Six protons in the 0h11/2 shell with a 1/r repulsion: bounds on the lowest I = 4 level

Six protons occupy one j = 11/2 orbit, a finite basis of 12 states. In MeV,
H = 2 n₀ + 1.75 n₂ + 1.58 n₄ + 1.48 n₆ + 1.44 n₈ + 1.48 n₁₀,
where n_J counts the pairs of angular momentum J = 0, 2, …, 10. The pair energies are the matrix elements of 1/r between oscillator orbitals, scaled and rounded. Bound E, the lowest of the six levels with total spin I = 4.

Bounds are rounded outwards (lower ones down, upper ones up), and the certificate's collected terms down. Gaps and percentages come from the printed numbers.

⟨H⟩ depends only on the mean n_J ≥ 0, so minimizing it under any conditions that every state obeys bounds E from below. There are 6·5/2 = 15 pairs, so E ≥ 15·1.44 = 21.6. Written as a sum over pairs, I² fixes X = 6 n₂ + 20 n₄ + 42 n₆ + 72 n₈ + 110 n₁₀ at I(I + 1) + 6·4·j(j + 1) = 20 + 858 = 878. These sum rules give 21.869, at n₆ = 101/15 and n₈ = 124/15.

The square of the rank-k multipole operator (k = 2, …, 11) can't be negative. Recoupled into pairs, it is G_k = 6 + 2 Σ R_k(J) n_J ≥ 0, with R_k(J) = −12{11/2 11/2 J; 11/2 11/2 k} (a 6j symbol). With v particles unpaired (the seniority), the quasi-spin Casimir gives n₀ = (6 − v)(8 − v)/24. The levels divide into 1 with v = 2, 3 with v = 4 and 2 with v = 6, so n₀ ≤ 1.

Of these 11 inequalities the minimum violates three. Each step imposes the violated one that raises the bound most. Bounds come from the unrounded minima.
1. G₂ = 6 + (10010 n₀ + 7562 n₂ + 2690 n₄ − 2590 n₆ − 5110 n₈ − 550 n₁₀)/5005 is −5.92 there. Imposing G₂ ≥ 0 gives E ≥ 22.223, at n₄ = 23/99, n₆ = 243/22 and n₁₀ = 67/18. In its place, G₈ (which was −1.7) would give 21.955 and G₉ (which was −0.60) would give 21.907.
2. G₉ = 6 − (646646 n₀ − 260338 n₂ + 35853 n₄ + 250705 n₆ + 53767 n₈ + 1859 n₁₀)/323323 is −2.61 there. Imposing G₉ ≥ 0 gives E ≥ 22.280, at n₄ ≈ 2.12, n₆ ≈ 6.71, n₈ ≈ 3.28 and n₁₀ ≈ 2.89. In its place, G₅ (which was −3.8) would give 22.259.
Now all 11 hold. For a certificate, subtract the conditions with rounded multipliers, collect terms, and give all 15 pairs the lowest coefficient:
H ≥ H − 0.0673 G₂ − 0.0221 G₉ + 0.000653 (X − 878)
≥ −1.10974 + 1.90960 n₀ + 1.63444 n₂ + 1.55933 n₄ + 1.55938 n₆ + 1.55940 n₈ + 1.55935 n₁₀
≥ −1.10974 + 15·1.55933 ≥ 22.280.
Leaving out one group at a time, the linear program falls to 21.907 without the even-rank G_k and to 22.223 without the odd-rank G_k, and can spare seniority.

Trial states in this sector bound E from above. The one of seniority 2, with n_J ≈ 1.00, 1.26, 1.90, 2.76, 4.52, 3.55, gives E ≤ 23.070. One of greatest G₂, with n_J ≈ 0.33, 2.38, 2.51, 2.38, 2.63, 4.76, gives E ≤ 23.163. The best I = 4 vector in 48 determinants (20 ms), with n_J ≈ 0.02, 0.80, 2.64, 3.89, 4.86, 2.79, gives E ≤ 22.494. The best vector's excess of 0.214 MeV over 22.280 comes from the certificate's terms (multiplier times value in the unrounded state), led by 0.0673·1.38 for G₂ (43%), 0.07511·0.798 for n₂ (28%), 0.0221·2.48 for G₉ (26%) and 0.35027·0.0169 for n₀ (3%).

For O of the form a†a†a† (T1) or a†a†a (T2), the three-body terms of O†O + OO† ≥ 0 cancel, which leaves 28 matrix conditions on the n_J, of size ≤ 6. Step 2 violates 13, above all T1 at rank 9/2. That one implies −33 n₀ + 235 n₂ + 36 n₄ − 30 n₆ − 33 n₈ + 15 n₁₀ ≥ 0, where step 2 has −190, and this cut alone gives 22.399. With all 28, a minimum (uncertified) has n_J ≈ 0.005, 0.66, 2.64, 4.23, 4.66, 2.80.
conditions | E ≥ | gap | time
sum rules | 21.869 | 112% | <1 ms
linear program | 22.280 | 38% | <1 ms
+ T1 | 22.451 | 7.7% | 20 ms
+ T2 | 22.459 | 6.3% | 40 ms
Gaps to the upper bound are shares of the 0.56 MeV spread of the pair energies. So 22.459 ≤ E ≤ 22.494 MeV, with the lower bound from the T2 row, whose own certificate isn't printed.

Adding ⟨H⟩ ≤ 22.5 and extremizing each n_J encloses its mean in the true lowest state.
J | linear program | + T1, T2
0 | 0.00 to 0.63 | 0.00 to 0.16
2 | 0.00 to 1.77 | 0.52 to 1.03
4 | 0.03 to 4.98 | 2.09 to 3.39
6 | 1.34 to 7.86 | 2.90 to 5.53
8 | 0.89 to 8.51 | 3.02 to 6.00
10 | 1.42 to 4.17 | 2.33 to 3.43